Three quarks of masses 1, 3 and 8 with a Coulomb strength of 0.4

In the 3D continuum (ħ = 1), with no exchange symmetry imposed, H = p₁²/2 + p₂²/6 + p₃²/16 + Σ (rᵢⱼ − 0.4/rᵢⱼ). Bound the lowest energy E at zero total momentum.

Final and intermediate bounds are rounded outwards (lower ones down, upper ones up), with their coefficients rounded in the safe direction. Gaps come from the printed numbers.

1. Sharing the kinetic energy. Each of these momenta is conjugate to its pair's separation, and is squared using p₁ + p₂ + p₃ = 0:
k₁₂ = 0.7p₁ − 0.3p₂, k₁₂² = 0.7p₁² + 0.3p₂² − 0.21p₃²
k₁₃ = 0.8p₁ − p₃/5, k₁₃² = 0.8p₁² − 0.16p₂² + p₃²/5
k₂₃ = 0.6p₂ − 0.4p₃, k₂₃² = −0.24p₁² + 0.6p₂² + 0.4p₃²
The kinetic energy is at least 0.378k₁₂² + 0.347k₁₃² + 0.181k₂₃², term by term:
p₁²: 0.7·0.378 + 0.8·0.347 − 0.24·0.181 ≤ 1/2
p₂²: 0.3·0.378 − 0.16·0.347 + 0.6·0.181 ≤ 1/6
p₃²: −0.21·0.378 + 0.2·0.347 + 0.4·0.181 ≤ 1/16

2. The pairs. H is at least the sum of three pair Hamiltonians, each its ak² plus its potential. If φu > 0 and Q = r(h − ε)(φu)/φ ≥ 0, then h ≥ ε, by Barta's inequality. The polynomial u is the series solution of Q = 0, cut off and rounded down.
As 0.378 ≥ 1/2.65, pair 12 is at least h/2.65, with h = −∇² − 1.06/r + 2.65r.
ε = 3.06, φ = exp(−2.9r): Q = −ru″ − (2 − 5.8r)u′ + (4.74 − 11.47r + 2.65r²)u.
Then u = 1 + 2.37r + 2.251r² + 1.020r³ gives Q ≥ 0.0038r + 0.00744r² + 3.0443r³ − 5.7343r⁴ + 2.703r⁵ ≥ 0, as 5.7343² ≤ 4·3.0443·2.703.
As 0.347 ≥ 1/2.89, pair 13 is at least h/2.89, with h = −∇² − 1.156/r + 2.89r.
ε = 3.15, φ = exp(−3r): Q = −ru″ − (2 − 6r)u′ + (4.844 − 12.15r + 2.89r²)u.
Then u = 1 + 2.422r + 2.352r² + 1.089r³ gives Q ≥ 0.002168r + 0.011788r² + 3.2998r³ − 6.4341r⁴ + 3.1472r⁵ ≥ 0, as 6.4341² ≤ 4·3.2998·3.1472.
As 0.181 ≥ 1/5.53, pair 23 is at least h/5.53, with h = −∇² − 2.212/r + 5.53r.
ε = 3.40, φ = exp(−3.9r): Q = −ru″ − (2 − 7.8r)u′ + (5.588 − 18.61r + 5.53r²)u.
Then u = 1 + 2.79r + 3.12r² + 1.64r³ gives Q ≥ 0.008 + 0.02252r + 0.03466r² + 4.905r³ − 13.27r⁴ + 9.069r⁵ ≥ 0, as 13.27² ≤ 4·4.905·9.069.
So E ≥ 3.06/2.65 + 3.15/2.89 + 3.40/5.53 ≥ 2.859.

3. A Gaussian. Take ψ = exp(−(2r₁₂² + 3r₁₃² + 7r₂₃²)/2), and read its coefficients as conductances, with Laplacian
L = [5, −2, −3; −2, 9, −7; −3, −7, 10].
With node 3 grounded, its inverse is [9, 2; 2, 5]/41.
The resistances Rᵢⱼ are 10 (12), 9 (13) and 5 (23), over 41. Each component of rᵢⱼ has the variance Rᵢⱼ/2, so ⟨r⟩ = 2√(R/π) and ⟨1/r⟩ = 2/√(πR), while ⟨pᵢ²⟩ = 3Lᵢᵢ/2. The kinetic energy is (3/4)(5 + 9/3 + 10/8) = 111/16, Σ⟨1/r⟩ = 2√(41/π)·(1/√10 + 1/√9 + 1/√5) ≥ 7.9243, and Σ⟨r⟩ = 2(√10 + √9 + √5)/√(41π) ≤ 1.4800.

4. The upper bound. Stretching that state by t gives ⟨H⟩ ≤ 111/(16t²) + 1.48t − 3.1697/t. At t = 1.77, E ≤ 3.044.

Result: 2.859 ≤ E ≤ 3.044. The gap is 8.4% of the trial state's kinetic energy, (111/16)/1.77² ≈ 2.21. Exact pair levels, which guided each ε, would give 2.938, and a basis of Gaussians gives 2.971 (both uncertified).

Second case. With no exchange symmetry imposed, H = p₁²/2 + p₂²/6 + p₃²/16 + Σ (rᵢⱼ − 1/rᵢⱼ).

1. Sharing the kinetic energy.
k₁₂ = 3p₁/4 − p₂/4, k₁₂² = 3p₁²/4 + p₂²/4 − 3p₃²/16
k₁₃ = 5p₁/6 − p₃/6, k₁₃² = 5p₁²/6 − 5p₂²/36 + p₃²/6
k₂₃ = 0.6p₂ − 0.4p₃, k₂₃² = −0.24p₁² + 0.6p₂² + 0.4p₃²
The kinetic energy is at least 0.372k₁₂² + 0.321k₁₃² + 0.196k₂₃², term by term:
p₁²: (3/4)·0.372 + (5/6)·0.321 − 0.24·0.196 ≤ 1/2
p₂²: (1/4)·0.372 − (5/36)·0.321 + 0.6·0.196 ≤ 1/6
p₃²: −(3/16)·0.372 + (1/6)·0.321 + 0.4·0.196 ≤ 1/16

2. The pairs.
As 0.372 ≥ 1/2.69, pair 12 is at least h/2.69, with h = −∇² − 2.69/r + 2.69r.
ε = 0.45, φ = exp(−2.9r): Q = −ru″ − (2 − 5.8r)u′ + (3.11 − 8.86r + 2.69r²)u.
Then u = 1 + 1.555r + 0.8325r² gives Q ≥ 0.00005r + 1.1587r² − 3.193r³ + 2.2394r⁴ ≥ 0, as 3.193² ≤ 4·1.1587·2.2394.
As 0.321 ≥ 1/3.12, pair 13 is at least h/3.12, with h = −∇² − 3.12/r + 3.12r.
ε = −0.09, φ = exp(−3.2r): Q = −ru″ − (2 − 6.4r)u′ + (3.28 − 10.15r + 3.12r²)u.
Then u = 1 + 1.64r + 0.954r² gives Q ≥ 0.0012r + 1.814r² − 4.567r³ + 2.976r⁴ ≥ 0, as 4.567² ≤ 4·1.814·2.976.
As 0.196 ≥ 1/5.11, pair 23 is at least h/5.11, with h = −∇² − 5.11/r + 5.11r.
ε = −3.91, φ = exp(−4.2r): Q = −ru″ − (2 − 8.4r)u′ + (3.29 − 13.73r + 5.11r²)u.
Then u = 1 + 1.645r + 0.9166r² gives Q ≥ 0.00045r + 0.93864r² − 4.1790r³ + 4.6838r⁴ ≥ 0, as 4.1790² ≤ 4·0.93864·4.6838.
So E ≥ 0.45/2.69 − 0.09/3.12 − 3.91/5.11 ≥ −0.627.

3. A Gaussian. Take ψ = exp(−(2r₁₂² + 3r₁₃² + 9r₂₃²)/2), and read its coefficients as conductances, with Laplacian
L = [5, −2, −3; −2, 11, −9; −3, −9, 12].
With node 3 grounded, its inverse is [11, 2; 2, 5]/51.
The resistances Rᵢⱼ are 12 (12), 11 (13) and 5 (23), over 51. The kinetic energy is (3/4)(5 + 11/3 + 12/8) = 61/8, Σ⟨1/r⟩ = 2√(51/π)·(1/√12 + 1/√11 + 1/√5) ≥ 8.3596, and Σ⟨r⟩ = 2(√12 + √11 + √5)/√(51π) ≤ 1.4247.

4. The upper bound. Stretching that state by t gives ⟨H⟩ ≤ 61/(8t²) + 1.4247t − 8.3596/t. At t = 1.38, E ≤ −0.087.

Result: −0.627 ≤ E ≤ −0.087. The gap is 13.5% of the trial state's kinetic energy, (61/8)/1.38² ≈ 4.00. Exact pair levels would give −0.539, and a basis of Gaussians gives −0.412 (both uncertified).